Building the Kantorovich potential of six electrons on 13 sites of a simple cubic lattice

A finite lattice model has six electrons, at most one per site. The sites are A (2,2,0), B (1,0,1), C (1,1,1), D (2,2,1), E (0,1,2), F (1,1,2), G (2,1,2), H (0,2,2), J (1,2,2), K (2,2,2), L (1,1,3), M (2,1,3), P (2,2,3). The Coulomb pair energy 120/r is rounded to w = 120, 85, 69, 60, 54, 49, 42, 40, 38, 36 at squared distances r² = 1, 2, 3, 4, 5, 6, 8, 9, 10, 11. The mean occupations are ρ = A 0.7, B 0.2, C 0.4, D 0.65, E 0.4, F 0.35, G 0.3, H 0.75, J 0.65, K 0.55, L 0.3, M 0.25, P 0.5. A plan is a mixture of configurations (lists of occupied sites) with these means, and V is the least mean repulsion of any plan. No quantum state with these occupations has less.

The pair energies are
   B   C   D  E   F   G   H   J   K   L   M   P
A 49  69 120 40  49  54  42  54  60  36  38  40
B    120  54 69  85  69  49  54  49  54  49  40
C         85 85 120  85  69  85  69  60  54  49
D            49  69  85  54  85 120  49  54  60
E               120  60 120  85  54  85  54  49
F                   120  85 120  85 120  85  69
G                        54  85 120  85 120  85
H                           120  60  69  49  54
J                               120  85  69  85
K                                    69  85 120
L                                       120  85
M                                           120

Given any potential u on the sites, call a configuration's repulsion minus its sum of u its net energy. If c is the lowest of the 1716 net energies, averaging gives V ≥ c + Σ u_i ρ_i. Start from the Hartree potential Σ_{j≠i} w_ij ρ_j, rounded: u = A 305, B 343, C 430, D 418, E 406, F 508, G 467, H 367, J 481, K 470, L 411, M 405, P 381. The lowest is BDEGJP, with c = 1014 − 343 − 418 − 406 − 467 − 481 − 381 = −1482, so V ≥ −1482 + 2467.55 = 985.55.

If every lowest configuration has at most k electrons in a set S, but ρ(S) > k, raising u on S by δ gains δ(ρ(S) − k), until a fuller configuration ties. Each step scans many sets for an S with a large gain. It lists the configurations that are lowest, then one that ties with them soonest and its present net energy.
1. S = ADHJKLP has ρ = 4.1 but gets 3 from BDEGJP. ABEJKL has 4 there, at 963 − 305 − 343 − 406 − 481 − 470 − 411 = −1453, so δ = 29. Now u = (334, 343, 430, 447, 406, 508, 467, 396, 510, 499, 440, 405, 410), c = −1569, V ≥ 1017.45.
2. S = ADHJ has ρ = 2.75 but gets 2 from ABEJKL, BDEGJP. ABHJKL has 3 there, at 970 − 334 − 343 − 396 − 510 − 499 − 440 = −1552, so δ = 17. Now u = (351, 343, 430, 464, 406, 508, 467, 413, 527, 499, 440, 405, 410), c = −1603, V ≥ 1030.2.
3. S = ADEFHJKP has ρ = 4.55 but gets at most 4 from ABEJKL, ABHJKL, BDEGJP, BDGHJL. ADEJLP has 5 there, at 1007 − 351 − 464 − 406 − 527 − 440 − 410 = −1591, so δ = 12. Now u = (363, 343, 430, 476, 418, 520, 467, 425, 539, 511, 440, 405, 422), c = −1651, V ≥ 1036.8.
4. S = EH has ρ = 1.15 but gets 1 from ABEJKL, ABHJKL, ADEJLP, BDEGJP. DEGHJP has 2 there, at 1130 − 476 − 418 − 467 − 425 − 539 − 422 = −1617, so δ = 34. Now u = (363, 343, 430, 476, 452, 520, 467, 459, 539, 511, 440, 405, 422), c = −1685, V ≥ 1041.9.
5. S = ACDHJKMP has ρ = 4.45 but gets at most 4 from ABEJKL, ABHJKL, ADEJLP, BDEGJP, DEGHJP. ACEJKM has 5 there, at 1021 − 363 − 430 − 452 − 539 − 511 − 405 = −1679, so δ = 6. Now u = (369, 343, 436, 482, 452, 520, 467, 465, 545, 517, 440, 411, 428), c = −1709, V ≥ 1044.6.
6. S = CFGL has ρ = 1.35 but gets at most 1 from ABHJKL, ACEJKM, ADEJLP, ADFHKM, AEHJKM, DEGHJP. ADFHKL has 2 there, at 1087 − 369 − 482 − 520 − 465 − 517 − 440 = −1706, so δ = 3. Now u = (369, 343, 439, 482, 452, 523, 470, 465, 545, 517, 443, 411, 428), c = −1712, V ≥ 1045.65.
7. S = BCDFJKP has ρ = 3.3 but gets 3 from ABHJKL, ACEJKM, ADEJLP, ADFHKL, ADFHKM, DEGHJP. ABFHKP has 4 there, at 936 − 369 − 343 − 523 − 465 − 517 − 428 = −1709, so δ = 3. Now u = (369, 346, 442, 485, 452, 526, 470, 465, 548, 520, 443, 411, 431), c = −1721, V ≥ 1046.55.
8. S = ABCDEH has ρ = 3.1 but gets 3 from ABFHKP, ABHJKL, ACEJKM, ADEJLP, ADFHKL, ADFHKM, BDFHKM, BDHJLP, DEGHJP. CDEHKM has 4 there, at 1061 − 442 − 485 − 452 − 465 − 520 − 411 = −1714, so δ = 7. Now u = (376, 353, 449, 492, 459, 526, 470, 472, 548, 520, 443, 411, 431), c = −1742, V ≥ 1047.25.
9. S = ABCDG has ρ = 2.25 but gets 2 from ABFHKP, ABHJKL, ACEJKM, ADEJLP, ADFHKL, ADFHKM, BDFHKM, BDHJLP, CDEHKM, DEGHJP. ADEGJP has 3 there, at 1036 − 376 − 492 − 459 − 470 − 548 − 431 = −1740, so δ = 2. Now u = (378, 355, 451, 494, 459, 526, 472, 472, 548, 520, 443, 411, 431), c = −1746, V ≥ 1047.75.
10. S = CFG has ρ = 1.05 but gets at most 1 from ABFHKP, ABHJKL, ACEJKM, ADEGJP, ADEJLP, ADFHKL, ADFHKM, BDFHKM, BDHJLP, CDEHKM, DEGHJP. ACFHKM has 2 there, at 1019 − 378 − 451 − 526 − 472 − 520 − 411 = −1739, so δ = 7. Now u = (378, 355, 458, 494, 459, 533, 479, 472, 548, 520, 443, 411, 431), c = −1753, V ≥ 1048.1.
11. S = ABCDHJ has ρ = 3.35 but gets 3 from ABFHKP, ACEJKM, ACFHKM, ADEGJP, ADFHKL, ADFHKM, BDFHKM, CDEHKM, DEGHJP. ACHJKL has 4 there, at 1067 − 378 − 458 − 472 − 548 − 520 − 443 = −1752, so δ = 1. Now u = (379, 356, 459, 495, 459, 533, 479, 473, 549, 520, 443, 411, 431), c = −1756, V ≥ 1048.45.
12. S = ABCDEFHJ has ρ = 4.1 but gets 4 from ABFHKP, ACEJKM, ACFHKM, ACHJKL, ADEGJP, ADFHKL, ADFHKM, BDFHKM, CDEHKM, CDHJLP, DEGHJP. ADFHJP has 5 there, at 1106 − 379 − 495 − 533 − 473 − 549 − 431 = −1754, so δ = 2. Now u = (381, 358, 461, 497, 461, 535, 479, 475, 551, 520, 443, 411, 431), c = −1764, V ≥ 1048.65.

No set is short now, yet the lowest configurations still can't be mixed into ρ. Maximizing over all potentials at once, a linear program, gives u = (384, 361, 461, 497, 461, 532, 479, 478, 548, 514, 443, 411, 428), c = −1761 and V ≥ 1048.8. Its lowest configurations do yield a plan, which attains that bound:
probability | configuration | repulsion | sum of u
0.25 | ADEGJP | 1036 | 2797
0.2 | ACHJKL | 1067 | 2828
0.1 | CDEHKM | 1061 | 2822
0.05 | ABFHKM | 919 | 2680
0.05 | ABFHKP | 936 | 2697
0.05 | ACFHKM | 1019 | 2780
0.05 | ADFHJP | 1106 | 2867
0.05 | ADFHKL | 1087 | 2848
0.05 | BDFHJP | 1083 | 2844
0.05 | BDFHKM | 1032 | 2793
0.05 | CDHJLP | 1094 | 2855
0.05 | DEGHJP | 1130 | 2891
Hence V = 0.25·1036 + 0.2·1067 + 0.1·1061 + 0.05·919 + 0.05·936 + 0.05·1019 + 0.05·1106 + 0.05·1087 + 0.05·1083 + 0.05·1032 + 0.05·1094 + 0.05·1130 = 1048.8, which is 184.54 below the mean field, Σ_{i<j} w_ij ρ_i ρ_j ≈ 1233.34. Relative to that 184.54, the gap was 34% initially, 6.5% after step 3, 1.7% after step 6, 0.57% after step 9 and 0.081% after step 12.

Since c doesn't depend on ρ, the same u is a tangent bound for every other density:
charge moved | tangent bound | exact | an optimal plan
0.1 from B to H | 1048.8 + 0.1·117 = 1060.5 | 1060.5 | 0.2 ACHJKL + 0.15 ADEGJP + 0.15 DEGHJP + 0.1 ADFHJP + 0.1 CDEHKM + 0.05 ABFHKM + 0.05 ABFHKP + 0.05 ACFHKM + 0.05 ADFHKL + 0.05 ADFHKM + 0.05 CDHJLP
0.15 from D to G | 1048.8 − 0.15·18 = 1046.1 | 1047.1 | 0.2 ACHJKL + 0.15 ACFHKM + 0.15 ADEGJP + 0.15 DEGHJP + 0.1 BDEGJP + 0.05 ABFHKM + 0.05 ABFHKP + 0.05 ADFHKL + 0.05 AFHJKM + 0.05 CDGHLP
0.3 from L to K | 1048.8 + 0.3·71 = 1070.1 | 1086.65 | 0.2 ADFHKP + 0.15 ACHJKM + 0.15 ADEGJP + 0.1 ACGHJK + 0.1 BDFHKP + 0.05 ACEJKM + 0.05 AEGHJK + 0.05 BDEHJK + 0.05 BDFHJK + 0.05 CDEHKP + 0.05 CDEJKM
0.45 from J to M | 1048.8 − 0.45·137 = 987.15 | 998.1 | 0.25 CDGHLP + 0.2 ABEJKM + 0.2 ADFHMP + 0.15 ADFHKM + 0.05 ACEHKM + 0.05 ACEKLP + 0.05 AEGHKM + 0.05 CDEHKM